Lehmann's bounds on three ¹A₁′ levels of two electrons on six charges 3/2 (triangle with its midpoints, R = 1.5 bohr)

Two electrons move in the continuum around fixed point charges: X(1), X(2) and X(3) form an equilateral triangle of side 2R, and X(4), X(5) and X(6) are the midpoints of the sides opposite them, in that order, where R = 1.5. In atomic units Ĥ = h₁ + h₂ + 1/r₁₂, with h = −∇²/2 − (3/2)/r_X(1) − (3/2)/r_X(2) − (3/2)/r_X(3) − (3/2)/r_X(4) − (3/2)/r_X(5) − (3/2)/r_X(6). Energies omit the Coulomb energy among the centres, 9·(9/4)/1.5 + 3·(9/4)/2.598 + 3·(9/4)/3 ≈ 18.348. The point group is D3h, with X(1) at (1.73, 0, 0) and X(4) at (−0.87, 0, 0) and the others placed by symmetry. In the sector ¹A₁′ (totally symmetric), the levels are E₀ ≤ E₁ ≤ …, with each multiplet counted once. Enclose the lowest few together.

Energy bounds are rounded outwards (lower ones and ρ down, upper ones up), and certified gaps are rounded up. Heights above E₀ and their percentages come from the printed bounds.

The states of h below −2.06 are counted by the eigenvalues above 1 of its Birman–Schwinger kernel. Expanding that in 1224 Sturmians, with a bound on the rest, shows that eigenvalue number 24 is at most 0.961, so there are only 23: 5×a₁′ + 5×e′ + 3×a₂″ + 2×e″ + a₂′. Gaussian orbitals |i⟩ approximate those, and e″ + 2×e′ + 2×a₁′ + a₂′ more allow for correlation. Bounds on their residuals prove h ≥ Σ eᵢ|i⟩⟨i| − 2.06(1 − P), where P projects on all 32. These are the main ones used below, with their radius about the centre of charge, their mean inverse distance from each kind of centre (which shows where they sit) and their e:

orbital | √⟨r²⟩ | ⟨1/r_X(1)⟩ | ⟨1/r_X(4)⟩ | e
1a₁′ | 1.06 | 0.60 | 1.08 | −6.237
1e′ | 1.39 | 0.66 | 0.93 | −5.173
2e′ | 1.70 | 0.73 | 0.78 | −4.123
2a₁′ | 1.84 | 0.79 | 0.65 | −4.101
3a₁′ | 2.1 | 0.47 | 0.54 | −3.005
4a₁′ | 2.0 | 0.52 | 0.65 | −2.813
5a₁′ | 3.1 | 0.40 | 0.43 | −2.257

Without repulsion a configuration has its bare energy, the sum of its e. A state with an electron outside P is only known to lie above −6.237 − 2.06 = −8.297, a ceiling on every bound from these orbitals. Bazley's projection restores part of the repulsion: by Cauchy–Schwarz, 1/r₁₂ is at least the operator that is (Q r₁₂ Q)⁻¹ on a set Q of configurations and 0 elsewhere, so that replacement lowers every level.

Alone in Q, a configuration is lifted by 1/⟨r₁₂⟩, which is less than its true ⟨1/r₁₂⟩, while the others stay at their bare energies. The lowest few are:

sector | configuration | bare | ⟨r₁₂⟩ | bare + 1/⟨r₁₂⟩ | ⟨1/r₁₂⟩
¹A₁′ | (1a₁′)² | −6.237 − 6.237 = −12.474 | 1.373 | −11.75 | 0.941
¹A₁′ | (1e′)² | −5.173 − 5.173 = −10.346 | 1.749 | −9.77 | 0.841
¹A₁′ | 1a₁′ 2a₁′ | −6.237 − 4.101 = −10.338 | 1.924 | −9.82 | 0.725
¹A₁′ | 1e′ 2e′ | −5.173 − 4.123 = −9.296 | 1.557 | −8.65 | 0.944
¹A₁′ | 1a₁′ 3a₁′ | −6.237 − 3.005 = −9.242 | 2.201 | −8.79 | 0.560
¹A₁′ | 1a₁′ 4a₁′ | −6.237 − 2.813 = −9.050 | 2.075 | −8.57 | 0.625
¹A₁′ | 1a₁′ 5a₁′ | −6.237 − 2.257 = −8.494 | 3.059 | −8.17 | 0.452

That projection supplies a ρ ≤ Eₙ. Take the lowest n Ritz functions ψ of K correlated Gaussians, with upper bounds λ and residuals r = (Ĥ − λ)ψ. If their matrix of (Ĥ − x)(Ĥ − ρ) has k negative eigenvalues, then at least k levels lie between x and ρ, so Eₙ₋ₖ > x. That is Lehmann's bound. Even with half its kinetic energy, h is certified to stay above −7.8. So with T the electrons' kinetic energy and any s > 0, Ĥ + c ≥ (T + s)/2 for c = 15.6 + s/2. Dividing the product by Ĥ + c gives a weighted bound, in which (ρ + c)μ takes the place of ‖r‖² when x is near λ, for a certified μ ≥ 2⟨r|(T + s)⁻¹|r⟩. For comparison, "one by one" estimates the gap from applying that to single functions from the top down, each taking as its ρ the better of the result for the level above and Bazley's bound on it.

¹A₁′ has 7·8/2 (a₁′⊗a₁′) + 7·8/2 (e′⊗e′) + 3·4/2 (a₂″⊗a₂″) + 3·4/2 (e″⊗e″) + 2·3/2 (a₂′⊗a₂′) = 71 configurations. With Q made from the lowest orbitals:

orbitals | size of Q | E₀ ≥ | E₁ ≥ | E₂ ≥ | E₃ ≥
1 | 1 | −11.746 | −10.346 | −10.338 | −9.296
3 | 2 | −11.712 | −10.338 | −9.721 | −9.296
5 | 4 | −11.707 | −10.338 | −9.688 | −9.242
6 | 6 | −11.684 | −9.803 | −9.622 | −9.242
9 | 8 | −11.679 | −9.802 | −9.619 | −9.242
13 | 18 | −11.667 | −9.783 | −9.609 | −8.777
23 | 40 | −11.661 | −9.767 | −9.592 | −8.766
28 | 55 | −11.653 | −9.755 | −9.587 | −8.752
32 | 71 | −11.646 | −9.748 | −9.578 | −8.744

Take n = 3, ρ = −8.744, s = 2 and c = 16.6. In brackets is each Ritz value's gap to its weighted lower bound, with both rounded outwards:

K | λ₀ | λ₁ | λ₂ | seconds
3 | −11.414 (1.990) | −9.339 (3.678) | −9.175 (3.062) | 0.3
6 | −11.554 (0.435) | −9.519 (2.312) | −9.344 (2.278) | 0.8
12 | −11.584 (0.198) | −9.644 (0.978) | −9.465 (1.070) | 1.6
24 | −11.606 (0.052) | −9.688 (0.274) | −9.511 (0.333) | 4.8
48 | −11.613 (0.011) | −9.700 (0.059) | −9.523 (0.078) | 15
96 | −11.6142 (0.0017) | −9.7034 (0.0090) | −9.526 (0.012) | 56

At K = 96, the certified gaps compare with the estimates from the matrix's diagonal alone:

level | ‖r‖²/(ρ − λ) | unweighted gap | μ(ρ + c)/(ρ − λ) | weighted gap | one by one
E₀ | 0.424/2.8702 ≈ 0.15 | 0.15 | 0.000579·7.856/2.8702 ≈ 0.0016 | 0.0017 | 0.0021
E₁ | 0.537/0.9594 ≈ 0.56 | 0.57 | 0.00108·7.856/0.9594 ≈ 0.0088 | 0.0090 | 0.046
E₂ | 0.535/0.782 ≈ 0.68 | 0.69 | 0.00105·7.856/0.782 ≈ 0.011 | 0.012 | 0.011

level | leading configurations (uncertified) | best enclosure | height above E₀
E₀ | (1a₁′)² 97% | [−11.6159, −11.6142] | —
E₁ | 1a₁′ 2a₁′ 74%, (1e′)² 19% | [−9.7124, −9.7034] | [1.9018, 1.9125] (±0.28%)
E₂ | (1e′)² 75%, 1a₁′ 2a₁′ 20% | [−9.538, −9.526] | [2.0762, 2.0899] (±0.33%)